Effective mass along ∇x from the ground state's density, in a hexagonal lattice with plane group p3m1

In the infinite continuum, H = −∇² + (∇²√ρ)/√ρ has ground state √ρ, where

ρ = 1 − 0.2 C₁ − 0.2 C₂ − 0.1 C₃
C₁ = cos x + cos y + cos(x − y)
C₂ = sin x − sin y − sin(x − y)
C₃ = cos(2x − y) + cos(x − 2y) + cos(x + y)

The coordinates are the phases of the reciprocal basis vectors, in which ∇² = ∂x² + ∂x∂y + ∂y². For small k along ∇x the lowest band is φ|k|². Bound φ = m/m*, which is also a mean-field condensate's superfluid fraction at this density.

Bounds are rounded outwards (lower ones down, upper ones up). Percentages come from the printed numbers.

For periodic u, the state √ρ exp(iκ(x + u)) has energy κ²J, where J = ⟨ρ|∇(x + u)|²⟩ is a mean over the cell. The best u is exact to order κ², so φ = min J. Subdividing the cell proves 0.09 ≤ ρ ≤ 1.53, so φ ≥ 0.09. By Cauchy–Schwarz, any conserved current also gives a lower bound. A uniform one gives φ ≥ 1/⟨1/ρ⟩ ≥ 0.78. At fixed x, ρ averages to 1 − 0.2 cos x − 0.2 sin x, so the best u(x) gives the harmonic mean of that, φ ≤ 0.960.

Any u has a residual r = ∇·ρ∇(x + u), and correcting it would lower J by exactly ⟨r (−∇·ρ∇)⁻¹ r⟩. Replacing ρ there by its extremes puts the minimum between J − R/0.09 and J − R/1.53, where R = ⟨r (−∇²)⁻¹ r⟩. These 17 waves are needed, with −∇²f = tf:

wave | t | mean square
f₁ = cos x | 1 | 1/2
f₂ = sin x | 1 | 1/2
f₃ = cos y + cos(x − y) | 1 | 1
f₄ = sin y + sin(x − y) | 1 | 1
f₅ = sin(2x − y) + sin(x + y) | 3 | 1
f₆ = cos(2x − y) + cos(x + y) | 3 | 1
f₇ = cos(x − 2y) | 3 | 1/2
f₈ = cos 2x | 4 | 1/2
f₉ = sin 2x | 4 | 1/2
f₁₀ = cos 2y + cos(2x − 2y) | 4 | 1
f₁₁ = sin 2y + sin(2x − 2y) | 4 | 1
f₁₂ = cos(3x − y) + cos(2x + y) | 7 | 1
f₁₃ = sin(3x − y) + sin(2x + y) | 7 | 1
f₁₄ = cos(3x − 2y) + cos(x + 2y) | 7 | 1
f₁₅ = sin(3x − 2y) + sin(x + 2y) | 7 | 1
f₁₆ = cos(2x − 3y) + cos(x − 3y) | 7 | 1
f₁₇ = sin(2x − 3y) − sin(x − 3y) | 7 | 1

∇x·∇C₁ = −f₂ − 0.5 f₄, ∇x·∇C₂ = f₁ − 0.5 f₃ and ∇x·∇C₃ = −1.5 f₅. So u = 0 has r = −0.2 f₁ + 0.2 f₂ + 0.1 f₃ + 0.1 f₄ + 0.15 f₅ and R = 0.2²×(1/2)/1 + 0.2²×(1/2)/1 + 0.1²×1/1 + 0.1²×1/1 + 0.15²×1/3 ≈ 0.06750, giving 0.250 ≤ φ ≤ 0.956, which gains nothing from below. Next vary u in f₁, f₂, f₃ and f₄.

−∇·(C₁∇f₁) = (1/4) f₃ + (3/4) f₆ + f₈
−∇·(C₂∇f₁) = (1/4) f₄ − (3/4) f₅ + f₉
−∇·(C₃∇f₁) = −(1/4) f₃ + (1/2) f₁₀ + (5/4) f₁₂
−∇·(C₁∇f₂) = (1/4) f₄ + (3/4) f₅ + f₉
−∇·(C₂∇f₂) = −(1/4) f₃ + (3/4) f₆ − f₈
−∇·(C₃∇f₂) = (1/4) f₄ + (1/2) f₁₁ + (5/4) f₁₃
−∇·(C₁∇f₃) = (1/2) f₁ + (1/4) f₃ + (3/4) f₆ + (3/2) f₇ + f₁₀
−∇·(C₂∇f₃) = −(1/2) f₂ + (1/4) f₄ + (3/4) f₅ − f₁₁
−∇·(C₃∇f₃) = −(1/2) f₁ − (1/4) f₃ + f₈ + (1/2) f₁₀ + (5/4) f₁₄ + (5/4) f₁₆
−∇·(C₁∇f₄) = (1/2) f₂ − (1/4) f₄ + (3/4) f₅ + f₁₁
−∇·(C₂∇f₄) = (1/2) f₁ + (1/4) f₃ − (3/4) f₆ − (3/2) f₇ + f₁₀
−∇·(C₃∇f₄) = (1/2) f₂ − (1/4) f₄ + f₉ − (1/2) f₁₁ + (5/4) f₁₅ + (5/4) f₁₇

With coefficients c₁, c₂, c₃ and c₄, J = 1 + 0.2 c₁ − 0.2 c₂ − 0.2 c₃ − 0.2 c₄ + 0.5 c₁² − 0.05 c₁c₃ − 0.1 c₁c₄ + 0.5 c₂² + 0.1 c₂c₃ − 0.15 c₂c₄ + 0.975 c₃² − 0.1 c₃c₄ + 1.075 c₄². Near its minimum, u = −0.19 f₁ + 0.21 f₂ + 0.09 f₃ + 0.1 f₄ has J ≈ 0.941 and
r = 0.0045 f₁ − 0.004 f₂ + 0.002 f₃ + 0.00325 f₄ + 0.2385 f₅ + 0.0015 f₆ − 0.003 f₇ − 0.071 f₈ + 0.014 f₉ + 0.033 f₁₀ + 0.0075 f₁₁ − 0.02375 f₁₂ + 0.02625 f₁₃ + 0.01125 f₁₄ + 0.0125 f₁₅ + 0.01125 f₁₆ + 0.0125 f₁₇.
Then R ≈ 0.0202 (its largest parts being 94% from f₅, 3.1% from f₈ and 1.3% from f₁₀), so 0.71 ≤ φ ≤ 0.93. The best u has the symmetry of ∇x·∇ρ, and all such waves up to a cutoff give:

symmetrized waves in u | J ≤ | φ ≥ | φ ≤ | width/(1 − φ) | time
7 with t ≤ 3 | 0.922 | 0.885 | 0.919 | 40% | 0.5 ms
17 with t ≤ 7 | 0.918 | 0.906 | 0.917 | 13% | 0.4 ms
40 with t ≤ 19 | 0.9158 | 0.9144 | 0.9157 | 1.5% | 0.6 ms
90 with t ≤ 48 | 0.915510 | 0.915427 | 0.915505 | 0.092% | 0.8 ms
202 with t ≤ 108 | 0.9154924 | 0.9154903 | 0.9154923 | 0.0024% | 2 ms

So 1.0923084 ≤ m*/m ≤ 1.0923109. Second order in ρ − 1 gives 1 − 0.06750, which is provably too high, by about 20% of 1 − φ.

Changing the modulation gives:

ρ | second order | certified φ
1 − 0.1 C₁ − 0.1 C₂ − 0.05 C₃ | 0.9831 | [0.9817, 0.9818]
1 + 0.1 C₁ + 0.1 C₂ + 0.05 C₃ | 0.9831 | [0.9838, 0.9839]
1 − 0.2 C₂ − 0.1 C₃ | 0.9625 | [0.9525, 0.9526]
1 − 0.2 C₁ − 0.1 C₃ | 0.9625 | [0.9482, 0.9483]
1 − 0.2 C₁ − 0.2 C₂ | 0.9400 | [0.9390, 0.9391]